Handy–Bessis bounds for the well x⁶ + 10x²

A particle on the whole line has H = p² + V, with V = x⁶ + 10x² and ħ = 2m = 1. Bound the lowest level, E₀.

Bounds, including derived ones, are rounded outwards (lower ones down, upper ones up). Widths come from the printed numbers.

The lowest state has no node, so μₜ = ∫xᵗψ dx are the moments of a positive measure. For a test function h, (H − E)h = R with
  R = −h″ + (x⁶ + 10x² − E)h.
At E = E₀, ∫Rψ dx = 0. Taking h = xᵗ for even t gives
  μₜ₊₆ + 10μₜ₊₂ − Eμₜ − t(t − 1)μₜ₋₂ = 0
With μ₀ = 1, in terms of E, μ₂ and μ₄,
  μ₆ = E − 10μ₂
  μ₈ = 2 + Eμ₂ − 10μ₄
  μ₁₀ = −10E + 112μ₂ + Eμ₄
  μ₁₂ = −20 + E² − 20Eμ₂ + 130μ₄
  μ₁₄ = 158E − 1680μ₂ + E²μ₂ − 20Eμ₄

Their Hankel matrix must be positive. For instance,
  μ₂μ₆ − μ₄² = Eμ₂ − 10μ₂² − μ₄² ≥ 0
  μ₄μ₈ − μ₆² = −E² + 20Eμ₂ + 2μ₄ − 100μ₂² + Eμ₂μ₄ − 10μ₄² ≥ 0
Where that fails, some h has R > 0, which the integral above forbids at E₀. At E = 1.7,
  h = x⁴ − 3x² + 3.3
  h″ = 12x² − 6
  R = x¹⁰ − 3x⁸ + 13.3x⁶ − 31.7x⁴ + 26.1x² + 0.39
R is positive, with minimum 0.39 at x = 0. As h > 0 too, the local energy E + R/h exceeds E, and E₀ > 1.7 (Barta).
At E = 4.2,
  h = x⁶ − 5x⁴ + 9x² − 5
  h″ = 30x⁴ − 60x² + 18
  R = x¹² − 5x¹⁰ + 19x⁸ − 59.2x⁶ + 81x⁴ − 27.8x² + 3
R is positive, with minimum 0.22 at x ≈ ±0.469. Here h changes sign at x ≈ ±1.00. Kept only where h < 0, so that hR < 0, the test function is a trial state of energy below E, so E₀ < 4.2.
The table has the best bounds found as more moments are used, each with an exactly checked h. Diagonalization guides the search for E. The interval's width is relative to the first excitation energy, E₁ − E₀ ≈ 6.61.

moments up to | largest parity block | E₀ | width | seconds
x⁶ | 2 | ≥ −0.1 | — | 0.04
x⁸ | 3 | ≥ −0.1 | — | 0.05
x¹⁰ | 3 | ≥ 2.1 | — | 0.03
x¹² | 4 | [2.1, 4.0] | 0.29 | 0.03
x¹⁴ | 4 | [3.03, 4.0] | 0.15 | 0.03
x¹⁶ | 5 | [3.03, 3.29] | 0.039 | 0.04
x²⁰ | 6 | [3.194, 3.222] | 0.0042 | 0.05
x²⁴ | 7 | [3.2131, 3.2159] | 4.2×10⁻⁴ | 0.06
x²⁸ | 8 | [3.21503, 3.21528] | 3.8×10⁻⁵ | 0.07
x³² | 9 | [3.215202, 3.2152233] | 3.2×10⁻⁶ | 0.08
x⁴⁰ | 11 | [3.21521839, 3.21521854] | 2.3×10⁻⁸ | 0.1

Any positive factor may multiply both the measure and the test function, which changes the recursion. With moments up to x¹⁶, and factors scaled to the diagonalized state's size:

factor | E₀ | width
exp(−0.7x²) | [3.204, 3.2182] | 0.0021
exp(−2x²) | [3.21472, 3.21570] | 1.5×10⁻⁴
exp(−4x²) | [2.2, 3.265] | 0.16
exp(−0.8x⁴) | ≤ 3.48 | —
exp(−2x⁴) | ≤ 3.35 | —
exp(−5x⁴) | ≤ 3.70 | —

With the factor exp(−2x²),
  R = −h″ + 8xh′ + (x⁶ − 6x² + 4 − E)h
  μₜ₊₆ − 6μₜ₊₂ + [4(2t + 1) − E]μₜ − t(t − 1)μₜ₋₂ = 0
At E = 3.1,
  h = x² + 2.3
  h′ = 2x
  h″ = 2
  R = x⁸ + 2.3x⁶ − 6x⁴ + 3.1x² + 0.07
R is positive, with minimum 0.070 at x = 0. Also h > 0, so E₀ > 3.1.
At E = 3.226,
  h = x⁶ − 1.1x⁴ − 8x² − 20.6
  h′ = 6x⁵ − 4.4x³ − 16x
  h″ = 30x⁴ − 13.2x² − 16
  R = x¹² − 1.1x¹⁰ − 14x⁸ + 34.774x⁶ − 18.0514x⁴ + 2.608x² + 0.0556
R is positive, with minimum 0.031 at x ≈ ±0.574. Here h changes sign at x ≈ ±2.05, so E₀ < 3.226.

moments up to | E₀ with this factor | width | seconds
x⁶ | ≥ −1.7 | — | 0.02
x⁸ | [3.14, 4.4] | 0.19 | 0.03
x¹⁰ | [3.194, 3.36] | 0.025 | 0.03
x¹² | [3.194, 3.223] | 0.0044 | 0.03
x¹⁴ | [3.210, 3.21570] | 8.6×10⁻⁴ | 0.04
x¹⁶ | [3.21472, 3.21570] | 1.5×10⁻⁴ | 0.04
x²⁰ | [3.215203, 3.215250] | 7.1×10⁻⁶ | 0.05
x²⁴ | [3.2152165, 3.2152195] | 4.5×10⁻⁷ | 0.06
x²⁸ | [3.21521843, 3.21521863] | 3.0×10⁻⁸ | 0.07

Together, these bounds put E₀ in [3.21521843, 3.21521854].

Perturbation theory about the oscillator 16x², whose lowest state is exp(−2x²), multiplies that state by 1 + h₁ + h₂ + …, with
  h₁ = (1107x² − 60x⁴ − 64x⁶)/3072
  h₂ = (5237595x² + 11068290x⁴ − 1885200x⁶ − 1271520x⁸ + 113664x¹⁰ + 40960x¹²)/188743680
Its partial sums, of the terms as rounded, compare with the best bounds on E₀ as follows.

order | energy term | sum | (sum − nearer bound)/(E₁ − E₀)
0 and 1 | 1679/512 ≈ 3.27929688 | 3.27929688 | 0.0097
2 | ≈ −0.05549955 | 3.22379733 | 0.0013
3 | ≈ −0.00735754 | 3.21643979 | 1.8×10⁻⁴
4 | ≈ −0.00105558 | 3.21538421 | 2.5×10⁻⁵
5 | ≈ −0.00014550 | 3.21523871 | 3.1×10⁻⁶
6 | ≈ −0.00001877 | 3.21521994 | 2.1×10⁻⁷

Let E* be the lowest level for odd states. With test functions x exp(−2x²) h,
  R = −h″ + (8x − 2x⁻¹)h′ + (x⁶ − 6x² + 12 − E)h
  μₜ₊₆ − 6μₜ₊₂ + [4(2t + 3) − E]μₜ − t(t + 1)μₜ₋₂ = 0
  μ₆ = −12 + E + 6μ₂
  μ₈ = 6 − 28μ₂ + Eμ₂ + 6μ₄
  μ₁₀ = −72 + 6E + 56μ₂ − 44μ₄ + Eμ₄
At E = 9.65,
  h = x² + 2.6
  h′ = 2x
  h″ = 2
  R = x⁸ + 2.6x⁶ − 6x⁴ + 2.75x² + 0.11
R is positive, with minimum 0.11 at x = 0. Also h > 0, so E* > 9.65.
At E = 10.3,
  h = x⁴ − 3x² − 7
  h′ = 4x³ − 6x
  h″ = 12x² − 6
  R = x¹⁰ − 3x⁸ − 13x⁶ + 51.7x⁴ − 31.1x² + 6.1
R is positive, with minimum 0.95 at x ≈ ±0.593. Here h changes sign at x ≈ ±2.13, so E* < 10.3.
Moments up to x²⁸ put E* in [9.8282942, 9.82829591], and E* − E₀ in [6.61307566, 6.61307748].